Counting the levels of the smeared Cornell potential for bottomonium

In the continuum in three dimensions, H = −0.2∇² + V(r), in GeV and GeV⁻¹, for two quarks of mass 5, with V(r) = −0.6 erf(0.5r)/r + 0.18r. For E = 1.4, 1.1 and 0.8, limit the number N(ℓ) of levels below E with angular momentum ℓ, and the total Σ(2ℓ + 1)N(ℓ).

Limits and their constants are rounded outwards to the digits shown (lower ones down, upper ones up), before being turned into whole counts. The tables' limits and the percentages come from the printed numbers.

In t = ln r, N(ℓ) counts the levels of −d²/dt² − q below −λ², where λ = ℓ + ½ and q = r²(E − V)/0.2. At E = 1.4, q = 7r² − 0.9r³ + 3r erf(0.5r), which peaks at r ≈ 5.4 and vanishes at 8.19. As q ≤ 78.61 ≤ 9.5², only ℓ ≤ 8 can count (Hardy). Each nodal interval needs its own share of ∫q₊^p dt, where q₊ = max(q, 0) (Bargmann for p = 1, otherwise Glaser–Martin–Grosse–Thirring):
∫q₊ dt ≈ 91.145, times 1/2, gives N ≤ 45.58/λ
∫q₊² dt ≈ 4855.7, times 3/16, gives N ≤ 910.5/λ³
∫q₊⁴ dt ≈ 2.0738×10⁷, times 945/8192, gives N ≤ 2393000/λ⁷
Solvable wells in t, with y ∝ r^b, give both limits. Morse's c + A(2y − y²) has ⌈(√A − √(λ² − c))/|b| − ½⌉ levels. A negative count means none. Interval arithmetic proves:
(a) Aimed at ℓ = 0, y = (r/5.4)² allows q ≥ 78(2y − y²), so N ≥ ⌈3.915 − λ/2⌉.
(b) Aimed at ℓ = 0, y = (r/5.4)^(3/2) allows q ≤ 80(2y − y²), so N ≤ ⌈5.463 − 2λ/3⌉.
The table has the three integral limits that depend on λ, which are to be rounded down, and the lettered ones, which are to be rounded up. Then come the range that all the limits prove, and the true N from a validated node count.
ℓ | p=1 | p=2 | p=4 | (a) | (b) | proved | N
0 | 91.2 | 7290 | 307000000 | 3.66 | 5.13 | 4–6 | 5
1 | 30.4 | 270 | 141000 | 3.16 | 4.47 | 4–5 | 4
2 | 18.3 | 58.3 | 3930 | 2.66 | 3.80 | 3–4 | 4
3 | 13.1 | 21.3 | 372 | 2.16 | 3.13 | 3–4 | 3
4 | 10.2 | 9.992 | 64.1 | 1.66 | 2.47 | 2–3 | 3
5 | 8.29 | 5.48 | 15.8 | 1.16 | 1.80 | 2 | 2
6 | 7.02 | 3.32 | 4.89 | 0.66 | 1.13 | 1–2 | 1
7 | 6.08 | 2.16 | 1.80 | 0.16 | 0.47 | 1 | 1
8 | 5.37 | 1.49 | 0.75 | −0.34 | −0.20 | 0 | 0
The total, 135, is bracketed by 4 + 12 + 15 + 21 + 18 + 22 + 13 + 15 = 120 and 6 + 15 + 20 + 28 + 27 + 22 + 26 + 15 = 159. For ℓ ≤ 8, Bargmann alone allows 806, and all the integrals 552. Numerically, as λ rises from ½, N drops at λ ≈ 0.99, 2.84, 4.62, 6.34 and 8.03. These have Σλ ≈ 22.82 and Σλ³ ≈ 895.1, which are 50% and 98% of their Lieb–Thirring limits, 45.58 and 910.5.

At E = 1.1, q = 5.5r² − 0.9r³ + 3r erf(0.5r), which peaks at r ≈ 4.3 and vanishes at 6.62. As q ≤ 43.02 ≤ 7.5², only ℓ ≤ 6 can count. The integrals are about 49.957, 1460.5 and 1873100, so N ≤ 24.98/λ, 273.9/λ³ and 216100/λ⁷.
(a) Aimed at ℓ = 0, y = (r/4.3)² allows q ≥ −0.01 + 43(2y − y²), so N ≥ ⌈2.778 − √(λ² + 0.01)/2⌉.
(b) Aimed at ℓ = 0, y = (r/4.3)^(3/2) allows q ≤ 0.06 + 43(2y − y²), so N ≤ ⌈3.872 − 2√(λ² − 0.06)/3⌉.
ℓ | p=1 | p=2 | p=4 | (a) | (b) | proved | N
0 | 49.96 | 2200 | 27700000 | 2.52 | 3.59 | 3–4 | 3
1 | 16.7 | 81.2 | 12700 | 2.02 | 2.89 | 3 | 3
2 | 9.992 | 17.6 | 355 | 1.52 | 2.22 | 2–3 | 2
3 | 7.14 | 6.39 | 33.6 | 1.02 | 1.55 | 2 | 2
4 | 5.56 | 3.01 | 5.79 | 0.52 | 0.88 | 1 | 1
5 | 4.55 | 1.65 | 1.42 | 0.02 | 0.21 | 1 | 1
6 | 3.85 | 0.998 | 0.45 | −0.48 | −0.45 | 0 | 0
The total, 56, is bracketed by 3 + 9 + 10 + 14 + 9 + 11 = 56 and 4 + 9 + 15 + 14 + 9 + 11 = 62.

At E = 0.8, q = 4r² − 0.9r³ + 3r erf(0.5r), which peaks at r ≈ 3.3 and vanishes at 5.10. As q ≤ 20.93 ≤ 5.5², only ℓ ≤ 4 can count. The integrals are about 24.140, 343.522 and 104410, so N ≤ 12.07/λ, 64.42/λ³ and 12050/λ⁷.
(a) Aimed at ℓ = 3, y = (r/3.2)^(3/2) allows q ≥ −9.41 + 30(2y − y²), so N ≥ ⌈3.151 − 2√(λ² + 9.41)/3⌉.
(b) Aimed at ℓ = 0, y = (r/3.3)² allows q ≥ −0.09 + 21(2y − y²), so N ≥ ⌈1.791 − √(λ² + 0.09)/2⌉.
(c) Aimed at ℓ = 0, y = (r/3.3)^(3/2) allows q ≤ 21(2y − y²), so N ≤ ⌈2.556 − 2λ/3⌉.
ℓ | p=1 | p=2 | p=4 | (a) | (b) | (c) | proved | N
0 | 24.2 | 516 | 1550000 | 1.07 | 1.49 | 2.23 | 2–3 | 2
1 | 8.05 | 19.1 | 706 | 0.87 | 1.02 | 1.56 | 2 | 2
2 | 4.83 | 4.13 | 19.8 | 0.51 | 0.53 | 0.89 | 1 | 1
3 | 3.45 | 1.51 | 1.88 | 0.04 | 0.03 | 0.23 | 1 | 1
4 | 2.69 | 0.71 | 0.33 | −0.48 | −0.47 | −0.44 | 0 | 0
The total, 20, is bracketed by 2 + 6 + 5 + 7 = 20 and 3 + 6 + 5 + 7 = 21.